A decomino in the magnetic field B = 2

· ■ · · ·
■ ■ ■ ■ ·
■ ■ ■ ■ ■

These unit squares have the origin at the picture's lower left corner. Bound the lowest eigenvalue λ₁ of the continuum (−i∇ − A)², with curl A = B and hard walls.

Bounds, including that on |A|, are rounded outwards (lower ones down, upper ones up). Percentages come from the printed bounds.

The flux is 2×10/2π = 3.18 quanta. Take A = B(−0.1x − 0.6y + 0.8, 0.4x + 0.1y − 0.9).

hull corner | A/B | squared
(0, 0) | (0.8, −0.9) | 1.45
(5, 0) | (0.3, 1.1) | 1.3
(5, 1) | (−0.3, 1.2) | 1.53
(4, 2) | (−0.8, 0.9) | 1.45
(2, 3) | (−1.2, 0.2) | 1.48
(1, 3) | (−1.1, −0.2) | 1.25
(0, 2) | (−0.4, −0.7) | 0.65

So |A| ≤ 1.24B, and by the triangle inequality no √λₙ moves faster than 1.24 per unit of B. If the bound so carried for level n exceeds Ritz value n − 1, Lehmann–Goerisch restores tight lower bounds below n. Each step thus spends at least one level. At B = 0, where Lehmann–Goerisch starts the chain from Liu's bound on a higher level, 2.8722 ≤ λ₁ ≤ 2.8725. Each row carries one bound to the next field, checks it against the Ritz value below it, and encloses λ₁ there.

at the old B | new B | carried bound | Ritz | λ₁
λ₂₃ ≥ 39.03 | 0.1 | (√39.03 − 0.124)² ≥ 37.49 | λ₂₂ ≤ 36.57 | 2.873 to 2.874
λ₂₁ ≥ 35.57 | 0.2 | (√35.57 − 0.124)² ≥ 34.10 | λ₂₀ ≤ 33.48 | 2.876 to 2.877
λ₂₀ ≥ 33.28 | 0.24 | (√33.28 − 0.0496)² ≥ 32.71 | λ₁₉ ≤ 32.05 | 2.878 to 2.879
λ₁₉ ≥ 31.76 | 0.32 | (√31.76 − 0.0992)² ≥ 30.65 | λ₁₈ ≤ 30.32 | 2.883 to 2.884
λ₁₈ ≥ 30.05 | 0.4 | (√30.05 − 0.0992)² ≥ 28.97 | λ₁₇ ≤ 28.67 | 2.889 to 2.890
λ₁₇ ≥ 28.49 | 0.48 | (√28.49 − 0.0992)² ≥ 27.44 | λ₁₆ ≤ 27.15 | 2.897 to 2.898
λ₁₆ ≥ 26.90 | 0.58 | (√26.90 − 0.124)² ≥ 25.62 | λ₁₅ ≤ 25.22 | 2.909 to 2.910
λ₁₅ ≥ 25.12 | 0.62 | (√25.12 − 0.0496)² ≥ 24.62 | λ₁₄ ≤ 24.23 | 2.914 to 2.915
λ₁₄ ≥ 24.11 | 0.72 | (√24.11 − 0.124)² ≥ 22.90 | λ₁₃ ≤ 22.69 | 2.928 to 2.930
λ₁₂ ≥ 22.06 | 0.86 | (√22.06 − 0.1736)² ≥ 20.45 | λ₁₁ ≤ 20.25 | 2.953 to 2.954
λ₁₁ ≥ 20.22 | 1.12 | (√20.22 − 0.3224)² ≥ 17.42 | λ₁₀ ≤ 17.35 | 3.009 to 3.010
λ₁₀ ≥ 17.27 | 1.18 | (√17.27 − 0.0744)² ≥ 16.65 | λ₉ ≤ 16.41 | 3.024 to 3.025
λ₉ ≥ 16.37 | 1.32 | (√16.37 − 0.1736)² ≥ 14.99 | λ₈ ≤ 14.91 | 3.061 to 3.063
λ₈ ≥ 14.83 | 1.46 | (√14.83 − 0.1736)² ≥ 13.52 | λ₇ ≤ 13.26 | 3.103 to 3.104
λ₇ ≥ 13.21 | 1.52 | (√13.21 − 0.0744)² ≥ 12.67 | λ₆ ≤ 12.51 | 3.122 to 3.124
λ₆ ≥ 12.48 | 1.72 | (√12.48 − 0.248)² ≥ 10.78 | λ₅ ≤ 10.59 | 3.191 to 3.193
λ₅ ≥ 10.54 | 1.82 | (√10.54 − 0.124)² ≥ 9.750 | λ₄ ≤ 9.626 | 3.229 to 3.230
λ₄ ≥ 9.542 | 2 | (√9.542 − 0.2232)² ≥ 8.212 | λ₃ ≤ 7.027 | 3.30178 to 3.30211

After 18 steps with 1331 quintic functions (7.5 s), 3.30178 ≤ λ₁ ≤ 3.30211, a width of 0.077% of the magnetic shift, which is about 3.30211 − 2.8722 = 0.42991. Also 4.760 ≤ λ₂ ≤ 4.761 and 7.022 ≤ λ₃ ≤ 7.027. The Landau bound λ₁ ≥ B reaches 61% of λ₁, and the diamagnetic bound, which is the field-free 2.8722, reaches 87%. Uncertified, the field-free state has the position covariance C ≈ [0.522, −0.023; −0.023, 0.152], so its shift B² det C/tr C ≈ 0.468 in the best linear gauge is 1.09 times the true one.